Casimir bounds for a Heisenberg magnet in a field on an infinite comb

Site i has spin sᵢ and spin vector Sᵢ (ħ = 1). H is the sum of h over all shifts of the site numbers by multiples of 2. Enclose the ground-state energy per cell, e₀, for
  (a) h = 2S₁·S₂ + S₁·S₃ − (3/2)(S₁ᶻ + S₂ᶻ), with all spins 1/2
  (b) h = 3S₁·S₂ + S₁·S₃ − 2(S₁ᶻ + S₂ᶻ), with all spins 1/2
  (c) h = S₁·S₂ + 3S₁·S₃ − 9(S₁ᶻ + S₂ᶻ), with all spins 1
  (d) h = 5S₁·S₂ + 2S₁·S₃ − 3(S₁ᶻ + S₂ᶻ), with all spins 1/2

(a) Giving each term its own lowest eigenvalue, e₀ ≥ −15/4. Larger blocks can do better, and the addition of angular momenta solves some of them. Translates of a term count as the same term.

If the spins of two groups of sites add up to p ≥ q, the scalar product of their spin vectors is at least −q(p + 1). Two groups of sites whose spins add up to p and q have, at total spin S, a scalar product of at least [S(S+1) − p(p+1) − q(q+1)]/2. When a block's field μ equals one of its allowed values of S, S(S+1)/2 − μS is least there. Allowing single bonds to take shares of the field, write h as the sum of the left sides in
  S₃·S₁ ≥ −(1/2)·(3/2) = −3/4
  (1/2)S₁·S₂ ≥ −(1/2)·(1/2)·(3/2) = −3/8
  (3/2)[S₁·S₂ − (S₁ + S₂)ᶻ] ≥ (3/2)[(2 − 2·(3/4))/2 − 1] = −9/8
The shared terms add up: 1/2 + 3/2 = 2 for S₁·S₂. So e₀ ≥ −9/4 = −2.25.

Allowing stars (a site with some of its neighbours), write h as the sum of the left sides in
  (3/2)[S₁·S₂ − (S₁ + S₂)ᶻ] ≥ −9/8
  (1/2)S₃·(S₁ + S₄ + S₅) ≥ −(1/2)·(1/2)·(5/2) = −5/8
Here 3/2 + 1/2 = 2 for S₁·S₂; (1/2)·2 = 1 for S₁·S₃. So e₀ ≥ −7/4 = −1.75.

For an upper bound, take the state, repeated every two sites, with
  the singlet S₁·S₂ = −3/4
A bond between separate factors of the state gives ⟨Sᵢᶻ⟩⟨Sⱼᶻ⟩. This gives ⟨h⟩ = 2·(−3/4) = −3/2 = −1.5.

Hence −1.75 ≤ e₀ ≤ −1.5, a gap of 17% of the trial energy's depth below the spectrum's mean (at 0). A ring of 12 sites gives −1.570 (uncertified).

(b) Term by term, e₀ ≥ −5.

Allowing single bonds to take shares of the field, write h as the sum of the left sides in
  S₃·S₁ ≥ −3/4
  S₁·S₂ ≥ −3/4
  2[S₁·S₂ − (S₁ + S₂)ᶻ] ≥ 2[(2 − 2·(3/4))/2 − 1] = −3/2
Here 1 + 2 = 3 for S₁·S₂. So e₀ ≥ −3.

Allowing stars, write h as the sum of the left sides in
  (1/2)S₁·S₂ ≥ −3/8
  2[S₁·S₂ − (S₁ + S₂)ᶻ] ≥ −3/2
  (1/2)S₃·(S₁ + S₄ + S₅) ≥ −5/8
Here 1/2 + 2 + 1/2 = 3 for S₁·S₂; (1/2)·2 = 1 for S₁·S₃. So e₀ ≥ −5/2 = −2.5.

For an upper bound, take the state, repeated every two sites, with
  the singlet S₁·S₂ = −3/4
This gives ⟨h⟩ = 3·(−3/4) = −9/4 = −2.25.

Hence −2.5 ≤ e₀ ≤ −2.25, a gap of 11% of the trial energy's depth below the spectrum's mean (at 0). A ring of 12 sites gives −2.284.

(c) Term by term, e₀ ≥ −26.

Allowing single bonds to take shares of the field, write h as the sum of the left sides in
  7(−S₂ᶻ) ≥ −7
  (5/2)[S₃·S₁ − (S₁ + S₃)ᶻ] ≥ (5/2)[(2 − 2·2)/2 − 1] = −5
  (1/2)[S₃·S₁ − 2(S₁ + S₃)ᶻ] ≥ (1/2)[(6 − 2·2)/2 − 4] = −3/2
  S₁·S₂ − 2(S₁ + S₂)ᶻ ≥ (6 − 2·2)/2 − 4 = −3
Here −7 − 1·2 = −9 for S₂ᶻ; 5/2 + 1/2 = 3 for S₁·S₃; −(5/2)·2 − (1/2)·4 − 1·2 = −9 for S₁ᶻ. So e₀ ≥ −33/2 = −16.5. Allowing stars gains nothing.

For an upper bound, take the state, repeated every four sites, with
  S₃ and S₁ coupled to spin 1 up, with scalar product −1 and ⟨S₁ᶻ⟩ = ⟨S₃ᶻ⟩ = 1/2
  S₂ᶻ = S₄ᶻ = 1
The moments follow from a rule: if spins p and q are coupled to total spin S with Sᶻ = S, the first has the mean z component [S(S+1) + p(p+1) − q(q+1)]/(2S + 2). Two cells give e₀ ≤ [1/2 + 3·(−1) + 1/2 + 3·(1/2)·(1/2) − 9·3]/2 = −113/8 = −14.125.

Hence −16.5 ≤ e₀ ≤ −14.125, a gap of 17% of the trial energy's depth below the spectrum's mean (at 0). A ring of 8 sites gives −15.298.

(d) Term by term, e₀ ≥ −33/4.

Allowing single bonds to take shares of the field, write h as the sum of the left sides in
  2S₃·S₁ ≥ −2·(1/2)·(3/2) = −3/2
  2S₁·S₂ ≥ −3/2
  3[S₁·S₂ − (S₁ + S₂)ᶻ] ≥ 3[(2 − 2·(3/4))/2 − 1] = −9/4
Here 2 + 3 = 5 for S₁·S₂. So e₀ ≥ −21/4 = −5.25.

Allowing stars, write h as the sum of the left sides in
  S₁·S₂ ≥ −(1/2)·(3/2) = −3/4
  3[S₁·S₂ − (S₁ + S₂)ᶻ] ≥ −9/4
  S₃·(S₁ + S₄ + S₅) ≥ −(1/2)·(5/2) = −5/4
Here 1 + 3 + 1 = 5 for S₁·S₂; 1·2 = 2 for S₁·S₃. So e₀ ≥ −17/4 = −4.25.

For an upper bound, take the state, repeated every two sites, with
  the singlet S₁·S₂ = −3/4
This gives ⟨h⟩ = 5·(−3/4) = −15/4 = −3.75.

Hence −4.25 ≤ e₀ ≤ −3.75, a gap of 13% of the trial energy's depth below the spectrum's mean (at 0). A ring of 12 sites gives −3.832.